Forces and potentials from energy bounds for ¹A₁g, ³Eu and ¹Eu in two electrons on charges 3/2, 1/2, 1/2, 1/2 and 1/2 (centred square, R = 2.5 bohr)

Two electrons move in the continuum around fixed point charges: X(2), X(3), X(4) and X(5) go round a square, at a distance R from X(1) at its centre, where R = 2.5. In atomic units Ĥ = h₁ + h₂ + 1/r₁₂, with h = −∇²/2 − (3/2)/r_X(1) − (1/2)/r_X(2) − (1/2)/r_X(3) − (1/2)/r_X(4) − (1/2)/r_X(5). Energies omit the Coulomb energy among the centres, 4·(3/4)/2.5 + 4·(1/4)/3.536 + 2·(1/4)/5 ≈ 1.583. The point group is D4h, with X(1) at (0, 0, 0) and X(2) at (2.50, 0, 0) and the others placed by symmetry. In each of the sectors ¹A₁g (totally symmetric), ³Eu (transforming like x) and ¹Eu, the levels are E₀ ≤ E₁ ≤ …, with each multiplet counted once. What does an enclosure of E₀ prove about the exact state?

Bounds are rounded outwards (lower ones and ρ down, upper ones up), and the factor 2λ + 2c − s is rounded up. Relative widths come from the printed numbers.

Certified lower bounds on the levels of h include −1.9259 (1a₁g), −1.0398 (1eu), −0.9346 (2a₁g), −0.5784 (3a₁g), −0.5282 (2eu) and −0.4180 (3eu). Their sums bound the levels of Ĥ, as the repulsion is positive. Bazley's projection, 1/r₁₂ ≥ (Q r₁₂ Q)⁻¹ with Q spanned by the pairs of 43 orbitals, restores part of it:

sector | some low configurations without repulsion | Bazley's E₀ ≥ | Bazley's E₁ ≥
¹A₁g | (1a₁g)² −3.8518, 1a₁g 2a₁g −2.8605, 1a₁g 3a₁g −2.5043 | −3.0894 | −2.4336
³Eu | 1a₁g 1eu −2.9657, 1a₁g 2eu −2.4541, 1a₁g 3eu −2.3439 | −2.5778 | −2.2254
¹Eu | 1a₁g 1eu −2.9657, 1a₁g 2eu −2.4541, 1a₁g 3eu −2.3439 | −2.5314 | −2.2124

A normalized ψ of K correlated Gaussians has λ = ⟨Ĥ⟩ and r = (Ĥ − λ)ψ. Even with half its kinetic energy, h is certified to stay above −3.3. So with T the electrons' kinetic energy and any s > 0, Ĥ + c ≥ (T + s)/2 for c = 6.6 + s/2. Given ρ ≤ E₁ and μ ≥ ⟨r|(Ĥ + c)⁻¹|r⟩, the weighted Temple inequality bounds λ − E₀ by ε = μ(ρ + c)/(ρ − λ). Where Bazley's bound on E₀ is closer, ε is the distance to that. The part χ of ψ orthogonal to the exact state lies above ρ and has ⟨χ|Ĥ − E₀|χ⟩ ≤ ε, so ‖χ‖² ≤ b = ε/(ρ − λ) and ⟨χ|T|χ⟩ ≤ τ = 2ε + (2λ + 2c − s)b. By hydrogen's inequality ⟨χ|1/r|χ⟩ ≤ ‖χ‖‖∇χ‖, its 1/r₁₂ is at most √(bτ), and its Σ1/r over both electrons twice that. For an operator A ≥ 0, √⟨A⟩ obeys the triangle inequality, so the exact mean lies between the two values (√⟨ψ|A|ψ⟩ ± √⟨χ|A|χ⟩)², once the larger is divided by 1 − b. Each step is rounded outwards, with μ covering the rounding of λ, and each ± has one more unit in its last digit for the rounding of the root before it. Each Σ1/r is averaged over equivalent centres.

¹A₁g has ρ = −2.434, s = 2 and c = 7.6. Some smaller bases give:

K | λ | μ | ε | b | τ | √(T in ψ) ± √τ | exact T
16 | −3.0543 | 0.00123 | 0.0103 | 0.0167 | 0.140 | 1.240 ± 0.376 | [0.7, 2.7]
32 | −3.05481 | 0.000135 | 0.00113 | 0.00183 | 0.0153 | 1.240 ± 0.125 | [1.24, 1.87]
64 | −3.0548635 | 9.75×10⁻⁶ | 0.0000812 | 0.000131 | 0.00110 | 1.2402 ± 0.0333 | [1.45, 1.63]

At K = 128 (96 s), λ = −3.05486691 and μ = 7.46×10⁻⁷. Rounding up, ε = 0.00000621, b = 0.00000621/0.62086691 = 1.01×10⁻⁵, τ = 2·0.00000621 + 7.10·1.01×10⁻⁵ = 8.42×10⁻⁵ and √(bτ) = 2.92×10⁻⁵.

A | mean in ψ | its root ± √(bound in χ) | exact mean | relative width
T | 1.538124 | 1.24021 ± 0.00919 | [1.515, 1.562] | 3.1%
1/r₁₂ | 0.664163 | 0.81496 ± 0.00542 | [0.655, 0.674] | 2.9%
Σ1/r_X(1) | 2.432159 | 1.55954 ± 0.00766 | [2.408, 2.457] | 2.0%
Σ1/r_X(2) | 0.804458 | 0.89692 ± 0.00766 | [0.790, 0.819] | 3.6%

³Eu has ρ = −2.226, s = 2 and c = 7.6. Some smaller bases give:

K | λ | μ | ε | b | τ | √(T in ψ) ± √τ | exact T
16 | −2.5729 | 0.00192 | 0.0049 | 0.0142 | 0.125 | 1.199 ± 0.355 | [0.7, 2.5]
32 | −2.57368 | 0.000331 | 0.00412 | 0.0119 | 0.105 | 1.199 ± 0.326 | [0.7, 2.4]
64 | −2.573821 | 4.76×10⁻⁵ | 0.000736 | 0.00212 | 0.0186 | 1.199 ± 0.138 | [1.12, 1.80]

At K = 128 (51 s), λ = −2.5738381 and μ = 5.59×10⁻⁶. Rounding up, ε = 0.0000864, b = 0.0000864/0.3478381 = 0.000249, τ = 2·0.0000864 + 8.06·0.000249 = 0.00218 and √(bτ) = 0.000737.

A | mean in ψ | its root ± √(bound in χ) | exact mean | relative width
T | 1.43724 | 1.1988 ± 0.0468 | [1.32, 1.56] | 17%
1/r₁₂ | 0.36126 | 0.6010 ± 0.0273 | [0.329, 0.395] | 18%
Σ1/r_X(1) | 1.85702 | 1.3627 ± 0.0385 | [1.75, 1.97] | 12%
Σ1/r_X(2) | 0.79340 | 0.8907 ± 0.0385 | [0.72, 0.87] | 19%

¹Eu has ρ = −2.213, s = 2 and c = 7.6. Some smaller bases give:

K | λ | μ | ε | b | τ | √(T in ψ) ± √τ | exact T
16 | −2.5219 | 0.00237 | 0.0095 | 0.0308 | 0.271 | 1.218 ± 0.522 | [0.4, 3.2]
32 | −2.52302 | 0.000427 | 0.00742 | 0.0240 | 0.211 | 1.218 ± 0.461 | [0.5, 2.9]
64 | −2.52319 | 5.84×10⁻⁵ | 0.00102 | 0.00329 | 0.0289 | 1.218 ± 0.171 | [1.09, 1.94]

At K = 128 (48 s), λ = −2.523216 and μ = 6.51×10⁻⁶. Rounding up, ε = 0.000114, b = 0.000114/0.310216 = 0.000368, τ = 2·0.000114 + 8.16·0.000368 = 0.00324 and √(bτ) = 0.00110.

A | mean in ψ | its root ± √(bound in χ) | exact mean | relative width
T | 1.48352 | 1.2180 ± 0.0571 | [1.34, 1.63] | 20%
1/r₁₂ | 0.37837 | 0.6151 ± 0.0333 | [0.338, 0.421] | 22%
Σ1/r_X(1) | 1.88736 | 1.3738 ± 0.0471 | [1.76, 2.02] | 14%
Σ1/r_X(2) | 0.77704 | 0.8815 ± 0.0471 | [0.69, 0.87] | 23%

The total energy E is E₀ ∈ [λ − ε, λ] plus the centres' own [1.5828, 1.5829]. The virial theorem gives the force on a uniform stretch, −R dE/dR = E + ⟨T⟩:

state | E | E + ⟨T⟩ | dE/dR | the frame tends to
¹A₁g | [−1.4721, −1.4719] | [0.0429, 0.0901] | [−0.037, −0.017] | expand
³Eu | [−0.9912, −0.9909] | [0.3288, 0.5691] | [−0.228, −0.131] | expand
¹Eu | [−0.9406, −0.9403] | [0.3994, 0.6897] | [−0.28, −0.15] | expand

The exact means are ordered (with overlapping ones in braces) as follows.
T: {³Eu, ¹Eu, ¹A₁g}
1/r₁₂: {³Eu, ¹Eu} < ¹A₁g
Σ1/r_X(1): {³Eu, ¹Eu} < ¹A₁g
Σ1/r_X(2): {¹Eu, ³Eu, ¹A₁g}